Three charged spinless bosons on a sphere around a monopole

Three charged spinless bosons move on a continuous sphere of radius R = 5 bohr, pierced evenly by three flux quanta (all Landau levels, no Zeeman term). In units of R and ħ²/mR², and with kinetic momenta π, H = Σ½πᵢ² + ΣV over three pairs, with V = 5/r along the chord r. E is the lowest level with L = 3/2.

Bounds are rounded outwards (lower ones down, upper ones up). Gaps come from the printed numbers.

Shells l = 3/2, 5/2, 7/2, 9/2, … have energies 0.75, 3.25, 6.75, 11.25, … This symmetry first occurs in the configuration (3/2)³, and has 1, 2, 2, 1, 1, 3, 1, … multiplets at kinetic energies 2.25, 4.75, 7.25, 8.25, 9.75, 10.75, 12.75, … So r ≤ 2 gives E ≥ 2.25 + 3 × 2.5 = 9.75.

In Legendre polynomials 1/r = ΣPₖ and r = 4/3 − (4/5)P₁ − (4/21)P₂ − (4/45)P₃ − … By exchange symmetry and angular momentum J, that state and the first of some other symmetries have these numbers of pairs.
pair | J | ⟨1/r⟩ = ⟨P₀⟩ + ⟨P₁⟩ + … | ⟨r⟩ | L = 3/2 | L = 5/2 | L = 9/2
(3/2)², symmetric | 1 | 1 − 11/25 + 1/25 + 3/175 = 108/175 | 176/105 | 21/10 | 8/5 | 0
(3/2)², symmetric | 3 | 1 + 9/25 + 1/25 + 1/1225 = 1716/1225 | 2288/2205 | 9/10 | 7/5 | 3
For L = 3/2, first order is 2.25 + 5 × (1.2960 + 1.2607), so E ≤ 15.034. Bazley's V ≥ Π(ΠV⁻¹Π)⁻¹Π, with Π projecting on this configuration, puts 1/⟨r⟩ for ⟨1/r⟩, giving 2.25 + 5 × (1.2528 + 0.8674) ≈ 12.851, but the untouched levels start at 4.75, so only that much is proved.

Projecting V + c on all products under a kinetic cut leaves the others above cut − 3c. For example 1/(V + 11.3) ≈ 0.0641 − 0.0136P₁ − 0.00892P₂ − 0.00633P₃ − … Against Rayleigh–Ritz there, relative to the Coulomb shift 10.6:
cut | multiplets | c | lower | upper | gap | time
7.25 | 3 | 0 | 7.250 | 12.983 | 54% | 7 ms
12.75 | 10 | 0 | 12.750 | 12.826 | 0.72% | 20 ms
18.75 | 21 | 1.9 | 12.801 | 12.816 | 0.14% | 40 ms
30.25 | 48 | 5.8 | 12.8052 | 12.8113 | 0.058% | 0.18 s
46.75 | 97 | 11.3 | 12.8062 | 12.8104 | 0.040% | 1.7 s
At the last cut c = 0 would give 12.8049. Altogether 12.8062 ≤ E ≤ 12.8104. In the trial state's main configurations, the projected (and trial) state has weight 0.750 (0.745) in (3/2)³, 0.226 (0.230) in (3/2)²(5/2), 0.017 (0.017) in (3/2)(5/2)², 0.004 (0.004) in (3/2)(5/2)(7/2) and 0.001 (0.001) in (3/2)²(7/2), and its pairs average P₁ ≈ −0.324 (−0.324), P₂ ≈ −0.063 (−0.064) and P₃ ≈ 0.047 (0.047).

The same method encloses those other symmetries' lowest levels.
symmetry | first in | first order | lowest level | against E
L = 5/2 | (3/2)³ | 2.25 + 5 × (0.9874 + 1.9611) ≈ 16.993 | [13.716, 13.729] | 0.9056 to 0.9228 above
L = 9/2 | (3/2)³ | 2.25 + 5 × (4.2024) ≈ 23.262 | [15.318, 15.334] | 2.5076 to 2.5278 above